OH⁸⁺ at a bond length of 0.4, 4fσ state: a lower bound for an excited state, by cutting at its nodes

An electron moves around two fixed nuclei on the z axis: A, of charge 8, at z = −0.2, and B, of charge 1, at z = 0.2. Its distances are a from A and b from B. In atomic units, without the constant Coulomb energy between A and B,
  H = −∇²/2 + V, with V = −8/a − 1/b.
Use the prolate spheroidal coordinates λ = 5(a + b)/2 and μ = 5(a − b)/2, and let p = λ² − μ², so that λ ≥ 1, −1 ≤ μ ≤ 1 and V = 35μ/p − 45λ/p. The eigenfunctions with angular momentum 0 about the axis can be taken to be a function of λ times a function of μ. E is the energy of the one with no nodes in λ and three nodes in μ, named here by its united-atom limit. Numerically, E ≈ −2.54185 (computed). The task is to prove E ≥ −2.545 without a basis set.

On functions of λ and μ, 0.08p(H + 2.545) acts as the sum of
  L = −(λ² − 1)∂²/∂λ² − 2λ∂/∂λ + 0.2036λ² − 3.6λ and
  M = −(1 − μ²)∂²/∂μ² + 2μ∂/∂μ + 2.8μ − 0.2036μ².
Let F be L's eigenvalue with no nodes, and G be M's with three nodes. If −2.545 is replaced by a higher energy, F + G falls, because p > 0, and it vanishes at E. So the claim is that F + G ≥ 0. Numerically F ≈ −11.9660 and G ≈ 11.9830, so the two lower bounds can afford to lose 0.0170 between them.

To bound an eigenvalue with n nodes, cut the range at any n points. Vanishing there is n conditions, so by the min–max principle the eigenvalue is at least the lowest of the pieces' own lowest eigenvalues, for functions that vanish at the cuts. Nothing is lost if the cuts are at the true nodes. By Barta's inequality, a piece's lowest eigenvalue is at least the infimum of w = Lφ/φ, or Mφ/φ, for any smooth φ that is positive inside it. Take φ to be exp(−S) times a factor that vanishes at the cuts, with separate coefficients in S on each piece. Each round works on one variable, and first tries moving its cuts, if any are free to move. If there are none, or that wins back too little of the loss, it adds a term instead. The terms to try are drawn at random from a short list, with some constants sized from the computed mean of λ. They are judged by the total over the pieces, since moving the cuts can share out a gain. Optimized values are only computed. The losses come from the printed numbers, as does the final percentage, which is rounded up.

λ needs no cut.
On λ ≥ 1, with φ = exp(−αλ),
  w = −α²(λ² − 1) + (2α − 3.6)λ + 0.2036λ².
The best choice is α ≈ 0.114, for which inf w ≈ −14.90.

First cut μ at the nodes of the united atom's spherical harmonic, μ = −0.77, 0 and 0.77.
On −1 ≤ μ ≤ −0.77, with φ = (−0.77 − μ) exp(−αμ),
  w = −α²(1 − μ²) + (2.8 − 2α)μ − 0.2036μ² − 2α(1 − μ²)/(−0.77 − μ) − 2μ/(−0.77 − μ).
The best choice is α ≈ 1.61, for which inf w ≈ 8.8.
On −0.77 ≤ μ ≤ 0, with φ = −μ(0.77 + μ) exp(−αμ),
  w = −α²(1 − μ²) + (2.8 − 2α)μ − 0.2036μ² + (−2 + 1.54μ + 6μ²)/(μ(0.77 + μ)) − 2α(1 − μ²)(−0.77 − 2μ)/(μ(0.77 + μ)).
The best choice is α ≈ 0.884, for which inf w ≈ 10.4.
On 0 ≤ μ ≤ 0.77, with φ = μ(0.77 − μ) exp(−αμ),
  w = −α²(1 − μ²) + (2.8 − 2α)μ − 0.2036μ² − (−2 − 1.54μ + 6μ²)/(μ(0.77 − μ)) + 2α(1 − μ²)(0.77 − 2μ)/(μ(0.77 − μ)).
The best choice is α ≈ −0.685, for which inf w ≈ 12.7.
On 0.77 ≤ μ ≤ 1, with φ = (μ − 0.77) exp(−αμ),
  w = −α²(1 − μ²) + (2.8 − 2α)μ − 0.2036μ² + 2α(1 − μ²)/(μ − 0.77) + 2μ/(μ − 0.77).
The best choice is α ≈ −1.47, for which inf w ≈ 14.0.

Round 1. The bounds lose 2.9 on F and 3.2 on G, so work on G. The lowest piece is −1 ≤ μ ≤ −0.77. A piece's level rises as it shrinks, so adjust the cuts numerically, towards equal bounds. Rounded, the new cuts are at μ = −0.812, −0.113 and 0.714, and inf w on the pieces is 11.51, 11.57, 11.54 and 11.53.

Round 2. The bounds lose 2.9 on F and 0.47 on G, so work on F. The best S is about 0.11λ, for which w is −3.8, −7.5, −12.7, −12.5 and 42.2 at λ = 1.2, 2.6, 5.4, 12.4 and 26.1. Try another term in S:
  term | inf w
  1/(1 + λ) | −12.8256
  ln(λ) | −11.9771
  ln(10 + λ) | −13.5741
  λ³ | not tried, as it would send w to −∞ for large λ
  1/λ | −13.8325
Keep ln(λ), so that S = αλ + β ln(λ).

Round 3. The bounds lose 0.011 on F and 0.47 on G, so work on G. An attempt to move the cuts gains little. The piece whose bound is furthest below its own computed level is −0.113 ≤ μ ≤ 0.714, where the best S is about −0.46μ, for which w is 35.36, 12.92, 11.55, 12.02 and 14.86 at μ = −0.07, 0.11, 0.3, 0.48 and 0.65. Try another term in S:
  term | inf w on each piece
  ln(1 + μ²) | 11.59, 12.04, 12.25, 11.62
  1/(2 + μ) | 11.66, 11.85, 12.28, 11.71
  μ⁴ | 11.66, 11.78, 11.70, 11.68
  μ² | 11.67, 12.01, 12.10, 11.70
  μ³ | 11.67, 11.87, 11.83, 11.69
Keep ln(1 + μ²), whose unrounded total is as high as any, so that S = αμ + β ln(1 + μ²).

Round 4. The bounds lose 0.011 on F and 0.39 on G, so work on G. The lowest piece is −1 ≤ μ ≤ −0.812. A piece's level rises as it shrinks, so adjust the cuts numerically, towards equal bounds. Rounded, the new cuts are at μ = −0.8159, −0.1155 and 0.7219, and inf w on the pieces is 11.915, 11.908, 11.911 and 11.912.

Round 5. The bounds lose 0.011 on F and 0.075 on G, so work on G. An attempt to move the cuts gains little. The piece whose bound is furthest below its own computed level is 0.7219 ≤ μ ≤ 1, where the best S is about −8.0567μ + 6.9 ln(1 + μ²), for which w is 13.215, 12.534, 12.093, 11.915 and 12.009 at μ = 0.74, 0.8, 0.86, 0.92 and 0.98. Try another term in S:
  term | inf w on each piece
  ln(2 + μ) | 12.007, 11.951, 11.915, 12.011
  1/(2 + μ) | 12.006, 11.951, 11.923, 12.011
  ln(2 − μ) | 12.007, 11.950, 11.913, 12.008
Keep 1/(2 + μ), which has the highest total, so that S = αμ + β ln(1 + μ²) + γ/(2 + μ).

Round 6. The bounds lose 0.011 on F and 0.060 on G, so work on G. The lowest piece is −0.1155 ≤ μ ≤ 0.7219. A piece's level rises as it shrinks, so adjust the cuts numerically, towards equal bounds. Rounded, the new cuts are at μ = −0.81547, −0.11523 and 0.72081, and inf w on the pieces is 11.9693, 11.9690, 11.9691 and 11.9692.

Round 7. The bounds lose 0.011 on F and 0.014 on G, so work on G. An attempt to move the cuts gains little. The piece whose bound is furthest below its own computed level is −0.11523 ≤ μ ≤ 0.72081, where the best S is about −0.1495μ + 0.214 ln(1 + μ²) + 2.7/(2 + μ), for which w is 15.244, 11.990, 11.985, 11.973 and 12.010 at μ = −0.07, 0.11, 0.3, 0.49 and 0.65. Try another term in S:
  term | inf w on each piece
  μ³ | 11.9714, 11.9690, 12.0056, 11.9695
  μ⁶ | 11.9712, 11.9690, 11.9695, 11.9695
  μ² | 11.9714, 11.9690, 12.0059, 11.9695
  1/(2 − μ) | 11.9714, 11.9698, 12.0031, 11.9695
Keep μ², which has the highest total, so that S = αμ + β ln(1 + μ²) + γ/(2 + μ) + δμ².

Round 8. The bounds lose 0.011 on F and 0.014 on G, so work on G. The lowest piece is −0.81547 ≤ μ ≤ −0.11523. A piece's level rises as it shrinks, so adjust the cuts numerically, towards equal bounds. Rounded, the new cuts are at μ = −0.81558, −0.11579 and 0.7211, and inf w on the pieces is 11.9806, 11.9804, 11.9808 and 11.9804.

The bounds are now about −11.9771 and 11.9804, whose sum is safely positive. So it is enough to prove F ≥ −11.979 and G ≥ 11.979. On each piece, try subsets of the terms, and keep the fewest that leave room for rounding. Round their coefficients one at a time, optimizing the rest again. With these rounded coefficients, each piece's inequality is one for a polynomial on an interval, and is proved by Bernstein subdivision:
  λ ≥ 1: φ = exp(−S) with S = 0.4504λ − 2.963 ln(λ) gives w ≥ −11.979
  −1 ≤ μ ≤ −0.81558: φ = (−0.81558 − μ) exp(−S) with S = 7.07μ + 3.4 ln(1 + μ²) + 0.8μ² gives w ≥ 11.979
  −0.81558 ≤ μ ≤ −0.11579: φ = (0.81558 + μ)(−0.11579 − μ) exp(−S) with S = 1.7058μ + 0.517 ln(1 + μ²) + 0.27/(2 + μ) gives w ≥ 11.979
  −0.11579 ≤ μ ≤ 0.7211: φ = (0.11579 + μ)(0.7211 − μ) exp(−S) with S = 1.326μ − 0.166 ln(1 + μ²) + 8.8/(2 + μ) − 0.2μ² gives w ≥ 11.979
  0.7211 ≤ μ ≤ 1: φ = (μ − 0.7211) exp(−S) with S = −3.902μ + 1.7 ln(1 + μ²) + 0.548μ² gives w ≥ 11.979
Hence F + G ≥ 0, and E ≥ −2.545, which is within 0.13% of the computed E.